Closed-walk bounds for the Γ-matrix Kitaev model on a modulated square lattice, K = (2, 3, 1, 3)

Spins 3/2, each with five anticommuting Hermitian matrices Γ that square to 1, sit on an infinite square lattice with a periodic pattern of couplings. Its 2D cell has eight sites (A1 to A4, B1 to B4), and B3(1,0) is B3 shifted by (1,0) cells. Each cell's 16 bonds form four classes of equivalent bonds:
class 1, K₁ = 2: A1–B1, A2–B2, A3–B4, A4–B3 (making dimers)
class 2, K₂ = 3: B1–B3(1,0), B1–B4(1,−1), B2–B3, B2–B4(0,−1) (making squares)
class 3, K₃ = 1: A1–B2, A2–B1, A3–B3, A4–B4 (making dimers)
class 4, K₄ = 3: A1–A3(1,0), A1–A4, A2–A3(1,−1), A2–A4(0,−1) (making squares)
At these couplings classes 2 and 4 are also equivalent to each other, but only symmetries that keep each class are used.
A site uses a different Γ for each of its bonds in H = Σ K ΓᵢΓⱼ. Bound the ground-state energy per site, e, without assuming a flux sector.

Bounds are rounded outwards (lower ones down, upper ones up), and any percentage after “over” down. Gaps come from the printed bounds.

Kitaev's mapping turns H into free Majorana fermions with conserved bond signs uᵢⱼ = −uⱼᵢ = ±1. For the best signs, e = −⟨|ε|⟩/2, averaged over the eigenvalues ε of Mᵢⱼ = iKuᵢⱼ. Row sums show |ε| ≤ 9. The moments μₙ = ⟨εⁿ⟩ count closed walks, and odd loops cancel against their reverses. Let w₁, w₂, w₃, w₄ be the mean product of iu around these loops, from −1 (π flux) to 1:
w₁: A1–A4–A2(0,1)–A3(1,0), one square a cell
w₂: B1–B3(1,0)–B2(1,0)–B4(1,−1), one square a cell
w₃: A1–A4–B3–B2, four squares a cell
w₄: A1–B1–A2–B2, two squares a cell
With ΣK² = 23 at A1 and 23 at B1,
  μ₂ = 23
  μ₄ = 879 + 81w₁ + 81w₂ + 72w₃ + 8w₄
  μ₆ = 39179 + 6804w₁ + 6804w₂ + 7452w₃ + 984w₄ + 2484v
where −1 ≤ v ≤ 1 averages the 16 further loops a cell that 6 steps can trace.

Cauchy–Schwarz gives e ≥ −√μ₂/2 ≥ −2.3980. An even polynomial that touches t = |ε| from above at 4 and 6 uses more:
  71424 + 9328t² − 128t⁴ + t⁶ − 48000t = (t − 4)²(t − 6)²(124 + 20t + t²) ≥ 0.
Averaging gives 48000⟨|ε|⟩ ≤ 212635 − 3564w₁ − 3564w₂ − 1764w₃ − 40w₄ + 2484v, which is at most 224051, at w₁ = −1, w₂ = −1, w₃ = −1, w₄ = −1 and v = 1. So e ≥ −224051/96000 > −2.3339.

For a trial sector, take u = 1 along each bond as listed, but −1 on A2–B2, A4–B3, B1–B4(1,−1) and A1–A3(1,0), repeated in every cell. Then w₁ = −1, w₂ = −1, w₃ = −1 and w₄ = −1, and this sector has μ₄ = 637 and μ₆ = 19619. Hölder's inequality gives e ≤ −√(μ₂³/μ₄)/2 ≤ −2.1852, and polynomials under |ε| of degree 8 and 60 give −2.3037 and −2.3269. An uncertified band sum is −2.3270.

Any even polynomial above |ε| on [0, 9] bounds e from below once every loop is given its worst flux. A linear program picks one of each degree, and Sturm's theorem checks it. The last two columns describe the uncertified optimum, and like the gap they use the loop relations.
degree | loop types | e ≥ | with loop relations | relative gap to −2.3269 | touches at t | w₁, w₂, w₃, w₄
2 | 0 | −2.3980 | −2.3980 | 3.1% | 4.8 | –
4 | 4 | −2.3673 | −2.3673 | 1.7% | 4.6, 9.0 | −1, −1, −1, −1
6 | 8 | −2.3330 | −2.3324 | 0.24% | 3.6, 5.8 | −1, −1, −1, −1
8 | 28 | −2.3330 | −2.3308 | 0.17% | 3.5, 5.7, 9.0 | −1, −1, −1, −1
10 | 114 | −2.3330 | −2.3279 | 0.043% | 3.0, 4.8, 6.1 | −1, −1, −1, −1
The 3740 loop relations at degree 10 are among the linear inequalities that follow when two loops' signs fix that of a third.

The best lower bound is the table's entry for degree 10 with loop relations, from a separate polynomial that isn't printed. So −2.3279 ≤ e ≤ −2.3269. At degree 10 with the loop relations, w₁ ≥ −0.98 would force e ≥ −2.3266, so over 99% of those squares have π flux; and w₂ ≥ −0.98 would force e ≥ −2.3266, so over 99% of those squares have π flux; and w₃ ≥ −0.97 would force e ≥ −2.3265, so over 98% of those squares have π flux. Only w₁, w₂ and w₃ were tested in this way.